A one-dimensional complex A₃BC with contact forces

The real line holds three bosons A of mass 2 and charge −1, one particle B of mass 3 and charge 1 and one particle C of mass 1 and charge 4. H = Σpᵢ²/2mᵢ + Σgᵢⱼδ(xᵢ − xⱼ) over ten pairs (ħ = 1), with the charges' products g(AA) = 1, g(AB) = −1, g(AC) = −4 and g(BC) = 4. Is A₃BC stable, and where is the bottom E of its spectrum?

Decimal bounds are rounded outwards (lower ones down, upper ones up). Percentages come from the printed bounds.

A pair of reduced mass μ has the cusp exp(−κ|x|), with κ = −μg: κ(AA) = −1 × 1 = −1, κ(AB) = 1 × 6/5 = 6/5, κ(AC) = 4 × 2/3 = 8/3 and κ(BC) = −4 × 3/4 = −3. So AB is bound at −½ × 6/5 × 1 = −3/5 and AC is bound at −½ × 8/3 × 4 = −16/3.

Hall–Post: the internal kinetic energy is the sum of the pairs' relative ones with weights (mᵢ + mⱼ)/10, and each weight divides that pair's energy. Dropping the AA and BC repulsion leaves E ≥ −3 × (3/5)/(1/2) − 3 × (16/3)/(3/10) = −854/15 ≥ −56.9334.

Barta: E is at least the least Hψ/ψ of any positive ψ. The product ψ of the ten cusps cancels every δ, and decays in each gap at the rate a = Σκ of the pairs spanning it. With vᵢ = −∂ᵢ ln ψ/mᵢ, the ten orderings up to reflection have
ordering | a | v | Hψ/ψ = −Σ½mv² | probability
AAABC | 28/15, 86/15, 58/5, 5 | −14/15, −29/15, −44/15, 11/5, 5 | −2473/75 | 0.0001
AAACB | 28/15, 86/15, 58/5, 3/5 | −14/15, −29/15, −44/15, 11, 1/5 | −5533/75 | 0.0007
AABAC | 28/15, 86/15, 23/15, 5 | −14/15, −29/15, 7/5, −26/15, 5 | −1729/75 | 0.0006
AABCA | 28/15, 86/15, 23/15, 28/15 | −14/15, −29/15, 7/5, −1/3, 14/15 | −1907/225 | 0.0017
AACAB | 28/15, 86/15, 1/15, 3/5 | −14/15, −29/15, 17/3, −4/15, 1/5 | −4679/225 | 0.1230
AACBA | 28/15, 86/15, 1/15, 28/15 | −14/15, −29/15, 17/3, −3/5, 14/15 | −4967/225 | 0.0395
ABAAC | 28/15, 1/15, 23/15, 5 | −14/15, 3/5, −11/15, −26/15, 5 | −1309/75 | 0.0552
ABACA | 28/15, 1/15, 23/15, 28/15 | −14/15, 3/5, −11/15, −1/3, 14/15 | −647/225 | 0.1478
ACAAB | 28/15, 23/15, 1/15, 3/5 | −14/15, 1/3, 11/15, −4/15, 1/5 | −359/225 | 0.4598
BAAAC | 3/5, 1/15, 23/15, 5 | −1/5, 4/15, −11/15, −26/15, 5 | −1213/75 | 0.1716
The least value, in AAACB, proves E ≥ −5533/75 ≥ −73.7734. The probabilities go as 1/Πa, and averaging with their unrounded values gives E ≤ −8.4113.

The v need not be a gradient. Squaring ∂ᵢ + mᵢvᵢ proves E ≥ −max Σ½mv² whenever the separation speeds of two neighbours, before and after their exchange, add up to at least −2g: −2 for AA, 2 for AB, 8 for AC and −8 for BC. The optimum rounds to this, with v reversed and negated in mirror images.
ordering | v | Σ½mv²
AAABC | −0.29, −1.29, −2.29, 2.57, 0 | 16.89965
AAACB | 0, −0.78, −1.78, 5.12, 0 | 16.884
AABAC | −0.7, −1.7, 1.28, −1.58, 4.14 | 16.9038
AABCA | −1.46, −2.46, 2.09, −1, 1.28 | 16.87375
AACAB | −1.58, −2.58, 1.38, 2.48, 0.67 | 16.92875
AACBA | −0.44, −1.44, 3.44, −1.47, 2.34 | 16.90095
ABAAC | −1.15, 0.46, −0.52, −1.52, 5.03 | 16.87115
ABACA | −2.23, 0.62, −1.93, 1.19, 2.64 | 16.95205
ACAAB | −2.96, −1.85, 2.19, 1.19, 0.34 | 16.85845
BAAAC | −0.16, 0.23, −0.77, −1.77, 5.12 | 16.9243
In AAACB, for instance, AA has 2 × (−0.78) = −1.56, AA has 2 × (−1) = −2, AC has 6.9 + 1.1 = 8 with AACAB and CB has −5.12 − 2.57 = −7.69 with AAABC. Hence E ≥ −16.95205.

For an upper bound, let the rate in a gap depend freely on the two groups that it separates: a = 2.8 for A–A₂BC, 0.01 for B–A₃C, 6.3 for C–A₃B, 5.1 for A₂–ABC, 2.8 for AB–A₂C, 5 for AC–A₂B and 6.4 for BC–A₃.
ordering | probability | v | Σ½mv² | contacts Σga
AAABC | 0.0002 | −1.4, −1.15, −0.65, 1/30, 6.3 | 23.55 | 2.8 + 5.1 − 6.4 + 25.2 = 26.7
AAACB | 0.1497 | −1.4, −1.15, −0.65, 6.39, 1/300 | 24.12 | 2.8 + 5.1 − 25.6 + 0.04 = −17.66
AABAC | 0.0003 | −1.4, −1.15, 1/30, −0.65, 6.3 | 23.55 | 2.8 − 5.1 − 5 − 25.2 = −32.5
AABCA | 0.0007 | −1.4, −1.15, 1/30, 2.2, 1.4 | 7.664 | 2.8 − 5.1 + 20 − 11.2 = 6.5
AACAB | 0.3421 | −1.4, −1.15, 2.3, 1.395, 1/300 | 7.874 | 2.8 − 20.4 − 11.2 − 0.01 = −28.81
AACBA | 0.0012 | −1.4, −1.15, 2.3, 0, 1.4 | 7.888 | 2.8 − 20.4 + 11.2 − 2.8 = −9.2
ABAAC | 0.0006 | −1.4, 0, −1.1, −0.65, 6.3 | 23.44 | −2.8 − 2.8 + 5 − 25.2 = −25.8
ABACA | 0.0012 | −1.4, 0, −1.1, 2.2, 1.4 | 7.550 | −2.8 − 2.8 − 20 − 11.2 = −36.8
ACAAB | 0.3489 | −1.4, −2.2, 1.1, 1.395, 1/300 | 7.536 | −11.2 − 20 + 2.8 − 0.01 = −28.41
BAAAC | 0.1551 | −1/300, −1.395, −1.1, −0.65, 6.3 | 23.42 | −0.01 + 2.8 + 5 − 25.2 = −17.41
The unrounded entries give E ≤ −12.5664, and sums of 3, 8 and 24 such functions, with identical particles told apart and then symmetrized, give −13.0504, −13.3934 and −13.4680 (2.9 s).

Against E ≤ −13.4680, relative gaps are 323% for Hall–Post, 448% for Barta and 25% for the unrounded v, whose bound is −16.8994 (20 ms). Dropping the AA repulsion lowers that to −20.461. Dropping the BC repulsion lowers that to −19.456.

The same bound on the fragments gives thresholds of at least −16.5891 for B + A₃C, at least −11.6896 for AB + A₂C, at least −11.2426 for A + A₂BC, at least −6.3354 for AC + A₂B, at least −5.3755 for A₂ + ABC, at least −1.2521 for C + A₃B and 0 for BC + A₃. The upper bound is not below the value for B + A₃C, so stability is left open.